Barta's bound for the XY model on a 16-site fragment of the simple cubic lattice

For 16 spins 1/2, H = Σ (SᵢˣSⱼˣ + SᵢʸSⱼʸ) over 26 bonds: 1–2, 1–3, 1–9, 2–4, 2–10, 3–4, 3–11, 4–12, 5–6, 5–7, 5–13, 6–8, 6–14, 7–8, 7–9, 7–15, 8–10, 8–16, 9–10, 9–11, 10–12, 11–12, 13–14, 13–15, 14–16, 15–16. Bound the lowest energy E with total Sᶻ = 0, and the step from E to the lowest energy with Sᶻ = 1.

Bounds are rounded outwards (lower ones down, upper ones up) unless marked “about”, and the stars' minima are rounded down. Errors and the step's range come from the printed bounds.

Rotating the sublattice {1,4,6,7,10,11,13,16} by π about z (Marshall) makes every exchange element −1/2, so E ≥ min Hψ/ψ for any ψ > 0 on the 12,870 configurations with 8 spins down. If a counts antiparallel bonds, ψ = 1 has Hψ/ψ = −0.5a. As a is at most 26 and averages 26×2×8×8/(16×15) = 208/15, −13 ≤ E ≤ −6.933.

Take ψ = tᵃ with t = 1.11. Exchanging an antiparallel bond's spins adds −½t^(the change in a) to the diagonal energy. The worst configuration at each a:
a | configurations | down spins of the worst | Hψ/ψ
26 | 2 | {2,3,5,8,9,12,14,15} | −½(14t⁻⁴ + 8t⁻⁵ + 4t⁻⁶) ≥ −8.055
24 | 2 | {1,4,5,8,10,11,14,15} | −½(2t⁻² + 8t⁻³ + 14t⁻⁴) ≥ −8.348
22 | 40 | {2,3,6,8,9,12,13,15} | −½(5 + 2t⁻¹ + t⁻² + 9t⁻⁴ + 4t⁻⁵ + t⁻⁶) ≥ −8.226
21 | 40 | {1,4,7,8,10,11,13,14} | −½(2t + 4 + 2t⁻¹ + 2t⁻³ + 9t⁻⁴ + 2t⁻⁵) ≥ −8.300
20 | 116 | {1,4,6,8,10,11,13,15} | −½(t² + 2t + 5 + t⁻² + 4t⁻³ + 7t⁻⁴) ≥ −8.400
19 | 112 | {1,4,5,7,8,10,11,13} | −½(t³ + 2t² + 2t + 1 + t⁻² + 2t⁻³ + 8t⁻⁴ + 2t⁻⁵) ≥ −7.892
18 | 554 | {2,4,6,8,9,11,13,15} | −½(10 + 4t⁻¹ + 4t⁻²) ≥ −8.426
17 | 768 | {2,4,7,8,9,11,13,14} | −½(3t + 10 + 3t⁻¹ + t⁻²) ≥ −8.423
16 | 1450 | {2,3,6,8,10,11,13,15} | −½(2t² + 4t + 10) ≥ −8.453
15 | 1936 | {2,3,5,7,8,10,11,13} | −½(t³ + 2t² + 3t + 8 + t⁻¹) ≥ −8.032
14 | 2052 | {2,3,5,6,8,10,11,13} | −½(2t³ + 4t² + 2t + 6) ≥ −7.942
13 | 2152 | {2,3,4,5,7,8,10,13} | −½(t³ + 7t² + 3t + 2) ≥ −7.662
12 | 1604 | {2…8,11} | −½(2t⁴ + 2t³ + 4t² + 2t + 2) ≥ −7.460
11 | 1136 | {1,3…9} | −½(t⁵ + 2t⁴ + t³ + 5t² + t + 1) ≥ −7.180
10 | 578 | {2,4,5,7,10,12,13,15} | −½(6t⁴ + 4t²) ≥ −7.019
9 | 144 | {1,3,5…9,11} | −½(t⁵ + 6t⁴ + t³ + t²) ≥ −6.697
8 | 130 | {1,3,5,7,9,11,13,15} | −½(2t⁶ + 6t⁴) ≥ −6.425
7 | 48 | {1,2,3,4,8,9,10,11} | −½(t⁴ + 3t + 3) ≥ −3.925
6 | 4 | {1,2,3,4,7,9,11,12} | −½(2t² + 4t) ≥ −3.453
2 | 2 | {1,2,3,4,9,10,11,12} | −½(2t⁶) ≥ −1.871
So E ≥ −8.453. Raising t worsens the row a = 16, and lowering it a = 18. Numerically, those values of a hold 18% and 12% of the true state's weight.

For comparison, a star of d bonds with Sᶻ = m has its lowest level at −Δ/4 − ½√((d+1)²/4 + (Δ² − 1)m²) if |m| ≤ (d − 1)/2, where Δ = 0 is the zz coupling. Its polarized states, at Δd/4, lie higher. H is the sum of the stars of 3 and 4 bonds around {1,4,6,7,10,11,13,16}, with the minima −4/4 and −½√(2.5² − 1×0.5²), so E ≥ −6×1 − 2×1.225 = −8.45.

The eigenvector certifies −7.56072 ≤ E ≤ −7.56071. Barta's and Rayleigh's bounds, each optimized, with parameters counted after symmetry and errors relative to that upper end:
  tᵃ (1 parameter): −8.440 (12%) and −7.393 (2.2%)
  a factor per bond (6 parameters, 0.1 s): −8.392 (11%) and −7.404 (2.1%)
  + pairs at distance 2 (12 parameters, 0.2 s): −7.918 (4.7%) and −7.495 (0.87%)
  + all pairs (20 parameters, 0.3 s): −7.816 (3.4%) and −7.5529 (0.10%)
Rayleigh's best t is about 1.157, and at its unrounded value Barta's bound is about −8.7.

With 7 spins down, such functions give [−7.6, −7.4084]. So by them alone the step lies between −7.6 + 7.5529 = −0.0471 and −7.4084 + 7.816 = 0.4076, which doesn't even show its sign. That sector's eigenvector certifies [−7.41304, −7.41303], and the two eigenvectors narrow the difference to [0.14767, 0.14769].